Laser alignment of dimethyl selenide at 200 GW/cm²

Treat dimethyl selenide (SMILES C[Se]C) as a rigid rotor with polarizabilities 9.69, 8.36 and 7.25 Å³ along its principal axes of inertia a, b and c (B3LYP/def2-SVPD), in a linearly polarized, nonresonant laser. With no angular momentum about the polarization, a state is a function of the polarization's direction n = (x, y, z) in that frame. In GHz, with L = −i n×∇ on the unit sphere, rounded rotational constants, a coupling of 0.3163 per Å³·GW/cm² and an isotropic shift dropped,

H = 11.3 L_x² + 6.71 L_y² + 4.45 L_z² − 154x² − 70y².

Ignoring nuclear spin, bound the ground level E, the distance δ to the lowest level that is odd under n → −n, and the alignment ⟨x²⟩. All claims are about this model, not about experiment.

Bounds, including derived ones, are rounded outwards (lower ones down, upper ones up). Percentages come from the printed numbers.

Write X = x², Y = y² and Z = z², so that X + Y + Z = 1. Since ‖(iL_x − w·yz)ψ‖² ≥ 0, L_x² ≥ w(Z − Y) − w²YZ for any real w, and cyclically for the other axes. The choices w = (−0.82, 4.15, −3.79) give

11.3 L_x² ≥ −9.266(Z − Y) − 7.59812YZ,
6.71 L_y² ≥ 27.8465(X − Z) − 115.562975ZX,
4.45 L_z² ≥ −16.8655(Y − X) − 63.920245XY,

so H ≥ U ≈ −109.288X − 77.6Y − 37.113Z − 7.598YZ − 115.563ZX − 63.92XY. A quadratic on a triangle is lowest at a corner, or at a stationary point of an edge or of the inside. The corners give −109.288, −77.600 and −37.113, and the stationary points −113.360 at (0.812, 0, 0.188) and −113.351 at (0.748, 0.252, 0). Hence E ≥ −113.37, where the potential alone gives −154.

The table shows what each square is worth, with the other w's optimized again. If the w's add to zero, U is the local energy of the exponential of a quadratic form, as in Barta's method. Slack is the distance to the best upper bound below, −108.71405006, relative to the zero-point energy 45.3.

choice | bound | slack
all three free | −113.37 | 10%
sum zero: (−0.53, 4.2, −3.67) | −113.45 | 10%
without 11.3 L_x² | −113.60 | 11%
without 6.71 L_y² | −131.9 | 51%
without 4.45 L_z² | −122.3 | 30%

Here the third free parameter gains almost nothing over Barta's form.

From above, |x|³ has ⟨x²⟩ = 7/9 and energy 11.16·9/5 − 154·7/9 − 70/9, so E ≤ −107.46, too high by 2.8% of the zero-point energy. To converge, keep the spherical harmonics of one parity up to degree J (Ritz's upper bound), and among the rest replace the potential by −154. That lowers H and leaves only degree J + 2 coupled, while higher degrees lie above 4.45(J + 4)(J + 5) − 154.

J (even, odd) | E | odd level | δ | time
0, 1 | [−141, −74] | [−123, −95] | [−49, 46] | 9 ms
2, 3 | [−111.6, −105.2] | [−108.8, −107.6] | [−3.6, 4.0] | 10 ms
4, 5 | [−108.75, −108.61] | [−108.404, −108.389] | [0.20, 0.37] | 10 ms
6, 7 | [−108.7143, −108.7131] | [−108.401022, −108.400947] | [0.3120, 0.3134] | 20 ms
8, 9 | [−108.7140505, −108.7140466] | [−108.40101294, −108.40101276] | [0.313033, 0.313038] | 20 ms
10, 11 | [−108.71405008, −108.71405006] | [−108.40101293, −108.40101291] | [0.313037, 0.313038] | 40 ms

This passes the three squares at J = 2. Without the laser δ would be 11.16, so it is now 0.028 of that. E is concave in the coefficient 154 of −x², with slope −⟨x²⟩. It is at least −107.1717 at 152 and −110.2615 at 156, and at most −108.714 midway. So (−107.1717 + 108.714)/2 ≤ ⟨x²⟩ ≤ (−108.714 + 110.2615)/2, and the a axis of dimethyl selenide has 0.7711 ≤ ⟨x²⟩ ≤ 0.7738. The last Ritz state has means (0.772, 0.121, 0.106) for (X, Y, Z), uncertified.

Gaps and ratios use the printed bounds unless stated. Intermediate decimals and uncertified values are each rounded from full precision.